Handy–Bessis bounds for a superconducting island with Josephson energy 20 cos φ − 8 cos 2φ − 4 cos 3φ + 20 cos 4φ

A superconducting island has H = 4n² + V in units of its charging energy e²/2C, with V = 20 cos φ − 8 cos 2φ − 4 cos 3φ + 20 cos 4φ. The phase φ has period 2π, and n = −i d/dφ counts Cooper pairs, with no cut-off. Bound the lowest level, E₀.

Bounds, including derived ones, are rounded outwards (lower ones down, upper ones up). Widths come from the printed numbers.

The lowest state has no node, so cₜ = ∫ψ cos tφ dφ are the moments of a positive measure. For a test function h, (H − E)h = R with
  R = −4h″ + (20 cos φ − 8 cos 2φ − 4 cos 3φ + 20 cos 4φ − E)h.
At E = E₀, ∫Rψ dφ = 0. Taking h = cos tφ gives
  10cₜ₊₄ − 2cₜ₊₃ − 4cₜ₊₂ + 10cₜ₊₁ + [4t² − E]cₜ + 10cₜ₋₁ − 4cₜ₋₂ − 2cₜ₋₃ + 10cₜ₋₄ = 0
With c₀ = 1, in terms of E, c₁, c₂ and c₃,
  c₄ = 0.05E − c₁ + 0.4c₂ + 0.2c₃
  c₅ = −1 + 0.01E − 0.2c₁ + 0.1Ec₁ − 0.72c₂ − 0.56c₃
  c₆ = 0.2 + 0.022E − 1.24c₁ + 0.02Ec₁ − 2.584c₂ + 0.1Ec₂ − 1.032c₃
  c₇ = (−200 − 52E + 90c₁ + 55Ec₁ − 2756c₂ + 25Ec₂ − 5288c₃ + 125Ec₃)/1250
  c₈ = (1200 − 8238E + 125E² + 157960c₁ − 4580Ec₁ − 72864c₂ + 2100Ec₂ − 74472c₃ + 1000Ec₃)/25000

Their Toeplitz matrix must be positive. Where that fails, some h has R > 0, which the integral above forbids at E₀. At E = −24,
  h = 5.6 + 4 cos φ + 2 cos 2φ − cos 4φ
  h″ = −4 cos φ − 8 cos 2φ + 16 cos 4φ
  R = 156.4 + 226 cos φ + 91.2 cos 2φ + 11.6 cos 3φ + 8 cos 4φ + 26 cos 5φ + 24 cos 6φ + 2 cos 7φ − 10 cos 8φ
R is positive, with minimum 1.8 at φ ≈ ±2.44. As h > 0 too, the local energy E + R/h exceeds E, and E₀ > −24 (Barta).
At E = −22,
  h = 390 − 300 cos φ + 100 cos 2φ + 40 cos 3φ − 100 cos 4φ + 50 cos 5φ − cos 6φ
  h″ = 300 cos φ − 400 cos 2φ − 360 cos 3φ + 1600 cos 4φ − 1250 cos 5φ + 36 cos 6φ
  R = 4100 + 2940 cos φ − 30 cos 2φ − 1238 cos 3φ + 304 cos 4φ + 1730 cos 5φ + 1654 cos 6φ + 390 cos 7φ − 1096 cos 8φ + 502 cos 9φ − 10 cos 10φ
R is positive, with minimum 230 at φ ≈ ±2.40. Also h > 0, so E₀ > −22.
At E = −15,
  h = −100 + 400 cos φ − 100 cos 2φ − 50 cos 3φ + 60 cos 4φ − 50 cos 5φ + cos 6φ
  h″ = −400 cos φ + 400 cos 2φ + 450 cos 3φ − 960 cos 4φ + 1250 cos 5φ − 36 cos 6φ
  R = 3600 + 2280 cos φ − 730 cos 2φ + 48 cos 3φ + 1336 cos 4φ − 740 cos 5φ − 1481 cos 6φ − 410 cos 7φ + 696 cos 8φ − 502 cos 9φ + 10 cos 10φ
R is positive, with minimum 180 at φ ≈ ±2.75. Here h changes sign at φ ≈ ±1.72. Kept only where h < 0, so that hR < 0, the test function is a trial state of energy below E, so E₀ < −15.
The table has the best bounds found as more moments are used, each with an exactly checked h. Diagonalization guides the search for E. The interval's width is relative to the first excitation energy, E₁ − E₀ ≈ 6.76.

moments up to | largest parity block | E₀ | width | seconds
harmonic 4 | 3 | [−37.7, 29.6] | 10 | 0.04
harmonic 6 | 4 | [−35.5, 1.5] | 5.5 | 0.03
harmonic 8 | 5 | [−22.5, −2.3] | 3.0 | 0.03
harmonic 10 | 6 | [−21.4, −16.4] | 0.74 | 0.04
harmonic 12 | 7 | [−19.28, −18.58] | 0.10 | 0.05
harmonic 14 | 8 | [−19.05, −18.86] | 0.028 | 0.05
harmonic 16 | 9 | [−18.970, −18.947] | 0.0034 | 0.06
harmonic 20 | 11 | [−18.95875, −18.95841] | 5.0×10⁻⁵ | 0.09
harmonic 24 | 13 | [−18.9585797, −18.9585767] | 4.4×10⁻⁷ | 0.1

Let E* be the lowest level for V = 20 cos φ − 8 cos 2φ − 4 cos 3φ + 10 cos 4φ. With test functions h,
  R = −4h″ + (20 cos φ − 8 cos 2φ − 4 cos 3φ + 10 cos 4φ − E)h
  5cₜ₊₄ − 2cₜ₊₃ − 4cₜ₊₂ + 10cₜ₊₁ + [4t² − E]cₜ + 10cₜ₋₁ − 4cₜ₋₂ − 2cₜ₋₃ + 5cₜ₋₄ = 0
  c₄ = 0.1E − 2c₁ + 0.8c₂ + 0.4c₃
  c₅ = −2 + 0.04E − 0.8c₁ + 0.2Ec₁ − 1.28c₂ − 0.04c₃
  c₆ = 0.096E − 3.52c₁ + 0.08Ec₁ − 4.072c₂ + 0.2Ec₂ − 1.696c₃
At E = −18,
  h = 218 − 240 cos φ + 80 cos 2φ − 30 cos 4φ + 20 cos 5φ − cos 6φ
  h″ = 240 cos φ − 320 cos 2φ + 480 cos 4φ − 500 cos 5φ + 36 cos 6φ
  R = 1054 + 840 cos φ − 469 cos 2φ − 690 cos 3φ + 84 cos 4φ + 690 cos 5φ + 558 cos 6φ − 30 cos 7φ − 186 cos 8φ + 102 cos 9φ − 5 cos 10φ
R is positive, with minimum 22 at φ ≈ ±2.48. Also h > 0, so E* > −18.
At E = −16.4,
  h = −130 + 270 cos φ − 80 cos 2φ − 5 cos 3φ + 20 cos 4φ − 20 cos 5φ + cos 6φ
  h″ = −270 cos φ + 320 cos 2φ + 45 cos 3φ − 320 cos 4φ + 500 cos 5φ − 36 cos 6φ
  R = 998 + 1043 cos φ + 123 cos 2φ + 6 cos 3φ − 166 cos 4φ − 588 cos 5φ − 509.6 cos 6φ + 25 cos 7φ + 136 cos 8φ − 102 cos 9φ + 5 cos 10φ
R is positive, with minimum 11 at φ ≈ ±2.83. Here h changes sign at φ ≈ ±1.34, so E* < −16.4.
Moments up to harmonic 24 put E* in [−17.18624261, −17.18624247], and E* − E₀ in [1.77233409, 1.77233723].